Bottom of the lowest band, from local energies, in a tetragonal lattice with space group P4₂/nmc

A particle in the infinite continuum has H = −∇² + V, where

V = 0.8 C₁ + 0.8 C₂
C₁ = sin x sin z − sin y sin z
C₂ = sin x sin 2z + sin y sin 2z

The coordinates are the phases bᵢ·r of the cell's reciprocal basis, so ∇² = ∂x² + ∂y² + 0.75∂z², with energies in units of ħ²b₁²/2m. Reciprocal vectors G = (h, j, l) have integer entries, and |G|² = h² + j² + 0.75l². Bound the least energy E₀, which is measured from V's mean.

Bounds are rounded outwards (lower ones down, upper ones up). Percentages come from the printed numbers.

Term by term V ≥ −(0.8×2 + 0.8×2) = −3.2, and subdividing the cell proves V ≥ v = −1.61. To improve on E₀ ≥ −1.61, write H = (∇ + ∇S)†·(∇ + ∇S) + ε, with S real and periodic. Here ε = V + ∇²S − |∇S|² is the local energy of exp(−S). The first term is nonnegative and annihilates exp(−S), so min ε ≤ E₀ ≤ max ε (Barta).

Build S from C₁ and C₂. Each symmetrized wave C below has −∇²C = tC, so its coefficient in ∇Cᵢ·∇Cⱼ is that in CᵢCⱼ times (tᵢ + tⱼ − t)/2.

wave | t | size at most
C₁ | 1.75 | 2
C₂ | 4 | 2
C₃ = sin x sin y | 2 | 1
C₄ = cos 2z | 3 | 1
C₅ = cos 2x + cos 2y | 4 | 2
C₆ = cos 2x cos z − cos 2y cos z | 4.75 | 2
C₇ = sin x sin y cos 2z | 5 | 1
C₈ = cos 2x cos 2z + cos 2y cos 2z | 7 | 2
C₉ = cos 2x cos 3z − cos 2y cos 3z | 10.75 | 2
C₁₀ = cos 4z | 12 | 1
C₁₁ = sin x sin y cos 4z | 14 | 1
C₁₂ = cos 2x cos 4z + cos 2y cos 4z | 16 | 2

C₁² = 1/2 − C₃ − (1/2) C₄ − (1/4) C₅ + C₇ + (1/4) C₈, so |∇C₁|² = 7/8 − (3/4) C₃ − (1/8) C₄ + (1/16) C₅ − (3/4) C₇ − (7/16) C₈
C₁C₂ = −(1/4) C₆ + (1/4) C₉, so ∇C₁·∇C₂ = −(1/8) C₆ − (5/8) C₉
C₂² = 1/2 + C₃ − (1/4) C₅ − (1/2) C₁₀ − C₁₁ + (1/4) C₁₂, so |∇C₂|² = 2 + 3 C₃ − (1/2) C₅ + C₁₀ + 3 C₁₁ − C₁₂

For S = s₁C₁ + s₂C₂, ε has mean −0.875 s₁² − 2 s₂², and its terms include C₁ times 0.8 − 1.75 s₁ and C₂ times 0.8 − 4 s₂.

The coefficients 16/35 and 0.2 would make ∇²S cancel V. Tuned for a term-by-term estimate, S = 0.45 C₁ + 0.2 C₂ gives
ε = −0.2571875 + 0.0125 C₁ + 0.031875 C₃ + 0.0253125 C₄ + 0.00734375 C₅ + 0.0225 C₆ + 0.151875 C₇ + 0.08859375 C₈ + 0.1125 C₉ − 0.04 C₁₀ − 0.12 C₁₁ + 0.04 C₁₂.
The waves add up to at most 0.9360 in size, so E₀ ≥ −1.194.

Tuned for the true minimum, S = 0.36 C₁ + 0.15 C₂ gives
ε = −0.1584 + 0.17 C₁ + 0.2 C₂ + 0.0297 C₃ + 0.0162 C₄ + 0.00315 C₅ + 0.0135 C₆ + 0.0972 C₇ + 0.0567 C₈ + 0.0675 C₉ − 0.0225 C₁₀ − 0.0675 C₁₁ + 0.0225 C₁₂.
Subdivision proves −0.464 ≤ ε ≤ 0.41 everywhere.

Since min ε is concave in S, it can be maximized numerically, and then proved by subdivision. The listed waves join S in order of their terms' sizes in the last ε above. The shortfall is measured from the upper end of −0.25298 ≤ E₀ ≤ −0.25297, which Ritz's method and a Schur complement give in 650 fully symmetric functions (the ground state is positive, so it has that symmetry).

waves in S | rounded coefficients of C₁, C₂ | E₀ ≥ | relative shortfall | time
C₁ and C₂ | 0.35, 0.15 | −0.464 | 83% | 51 ms
+ C₈, C₉ | 0.37, 0.16 | −0.431 | 70% | 0.2 s
+ C₇, C₁₁, C₁₂ | 0.42, 0.19 | −0.323 | 28% | 1.6 s
+ C₃, C₄, C₅, C₆, C₁₀ | 0.43, 0.19 | −0.284 | 12% | 0.6 s
+ 12 more from the previous row's ε | 0.44, 0.19 | −0.2613 | 3.3% | 0.9 s

Add one wave to C₁ and C₂ and optimize again, for six of the ten others. C₃ with a rounded coefficient of 0.019 gives E₀ ≥ −0.426 (removing 18% of the shortfall), C₇ with 0.0079 gives −0.429 (17%) and C₈ with 0.0030 gives −0.431 (16%). C₉, C₁₁ and C₁₂ each remove little or nothing.

Second-order perturbation theory gives −0.8²×(1/2)/1.75 − 0.8²×(1/2)/4 ≈ −0.2629, which is provably too low, by about 3.9% of |E₀|.